A one-dimensional mixture of three Bose gases and one Fermi gas with contact repulsion

Spinless particles fill an infinite line, with ħ = 1, total density 1 and pair potentials λc δ(x − x′). We bound the ground-state energy per particle, E, at λ = 0.05, 0.2, 1 and 2.

Species | Density | Mass | c with A | c with B | c with C | c with D
A (boson) | 0.3 | 1 | 6 | 5 | 1 | 1
B (boson) | 0.2 | 1 | 5 | 3 | 3 | 3
C (boson) | 0.2 | 1 | 1 | 3 | 4 | 3
D (fermion) | 0.3 | 1 | 1 | 3 | 3 | –

Bounds on E and e(γ) are rounded outwards (lower ones down, upper ones up). Gaps come from the printed numbers.

A Lieb–Liniger gas of density n, inverse mass μ and coupling g has the energy density μn³e(γ)/2, with γ = g/(μn). Here e rises from γ at weak coupling to π²/3, and is enclosed from its integral equation, at the unrounded γ. The lowest state of any symmetry is bosonic, so this is a lower bound for any set of species that share μ and g. Split H into such pieces, where the μ's of those that hold a species add to at most its 1/mass, and the g's of those that hold a pair to at most its λc. The pieces' energies add to a lower bound. Like fermions never meet, so their coupling counts as ∞.

λ | Piece | n | μ | g | γ | e(γ) ≥ | Energy
0.05 | ABCD | 1 | 0.074 | 0.05 | 0.676 | 0.4691 | 0.01736
0.05 | BCD | 0.7 | 0.093 | 0.1 | 1.54 | 0.8768 | 0.01398
0.05 | A | 0.3 | 0.926 | 0.25 | 0.900 | 0.5891 | 0.00736
0.05 | C | 0.2 | 0.833 | 0.05 | 0.300 | 0.2361 | 0.00079
0.05 | D | 0.3 | 0.833 | ∞ | ∞ | 3.289 | 0.03699
So E ≥ 0.0764. Unused coupling: AB 0.2.
0.2 | ABCD | 1 | 0.24 | 0.2 | 0.833 | 0.5547 | 0.0666
0.2 | BCD | 0.7 | 0.37 | 0.4 | 1.54 | 0.8802 | 0.0559
0.2 | A | 0.3 | 0.76 | 1 | 4.39 | 1.660 | 0.0170
0.2 | C | 0.2 | 0.39 | 0.2 | 2.56 | 1.230 | 0.0019
0.2 | D | 0.3 | 0.39 | ∞ | ∞ | 3.289 | 0.0173
So E ≥ 0.158. Unused coupling: AB 0.8.
1 | ABCD | 1 | 0.46 | 1 | 2.17 | 1.109 | 0.2551
1 | BCD | 0.7 | 0.54 | 2 | 5.29 | 1.815 | 0.1681
1 | A | 0.3 | 0.54 | 5 | 30.9 | 2.903 | 0.0212
So E ≥ 0.444. Unused coupling: AB 4, CC 1.
2 | ABCD | 1 | 0.53 | 2 | 3.77 | 1.536 | 0.4070
2 | BCD | 0.7 | 0.468 | 4 | 12.2 | 2.445 | 0.1962
2 | A | 0.3 | 0.47 | 10 | 70.9 | 3.112 | 0.0197
2 | C | 0.2 | 0.002 | 2 | 5000 | 3.287 | 0.00003
2 | D | 0.3 | 0.002 | ∞ | ∞ | 3.289 | 0.0001
So E ≥ 0.623. Unused coupling: AB 8.

From above, a group of species shares one Lieb–Liniger wavefunction, with μ averaged over its particles and g over its pairs. Groups that overlap are independent, and add the mean field λc n n′ for each two of their species. Separate domains divide the line; n is then the density inside one, and its energy is weighted by its share.

λ | Group | Domain (share) | n | μ | g | γ | e(γ) ≤ | Energy
0.05 | AB | 1 (1) | 0.5 | 1 | 0.252 | 0.504 | 0.36844 | 0.02303
0.05 | C | 1 (1) | 0.2 | 1 | 0.2 | 1.00 | 0.63923 | 0.00256
0.05 | D | 1 (1) | 0.3 | 1 | ∞ | ∞ | 3.2899 | 0.04441
Mean field adds 0.03150, so E ≤ 0.1015.
0.2 | A | 1 (0.82) | 15/41 | 1 | 1.2 | 3.28 | 1.424 | 0.0286
0.2 | C | 1 (0.82) | 10/41 | 1 | 0.8 | 3.28 | 1.424 | 0.0085
0.2 | D | 1 (0.82) | 15/41 | 1 | ∞ | ∞ | 3.290 | 0.0661
0.2 | B | 2 (0.18) | 10/9 | 1 | 0.6 | 0.540 | 0.3903 | 0.0482
Mean field adds 0.0805, so E ≤ 0.232.
1 | A | 1 (0.59) | 30/59 | 1 | 6 | 11.8 | 2.424 | 0.0940
1 | D | 1 (0.59) | 30/59 | 1 | ∞ | ∞ | 3.290 | 0.1276
1 | BC | 2 (0.41) | 40/41 | 1 | 3.25 | 3.33 | 1.436 | 0.2734
Mean field adds 0.1525, so E ≤ 0.648.
2 | A | 1 (0.58) | 15/29 | 1 | 12 | 23.2 | 2.793 | 0.1121
2 | D | 1 (0.58) | 15/29 | 1 | ∞ | ∞ | 3.290 | 0.1320
2 | BC | 2 (0.42) | 20/21 | 1 | 6.5 | 6.83 | 2.023 | 0.3670
Mean field adds 0.3103, so E ≤ 0.922.

Method | λ = 0.05 | λ = 0.2 | λ = 1 | λ = 2
E ≥, pieces of one species (0.03 s per λ) | 0.0576 | 0.077 | 0.102 | 0.108
E ≥, pieces of up to two species (0.09 s) | 0.0711 | 0.127 | 0.270 | 0.328
E ≥, pieces of up to three species (0.2 s) | 0.0752 | 0.149 | 0.388 | 0.523
E ≥, pieces of up to four species (0.2 s) | 0.0764 | 0.158 | 0.444 | 0.623
E ≤, all independent | 0.1042 | 0.264 | 1.033 | 1.969
E ≤, one group | 1.6450 | 1.645 | 1.645 | 1.645
E ≤, all apart | 0.2390 | 0.482 | 0.997 | 1.230
E ≤, best grouping | 0.1015 | 0.232 | 0.648 | 0.922
best gap/upper bound | 25% | 32% | 31% | 32%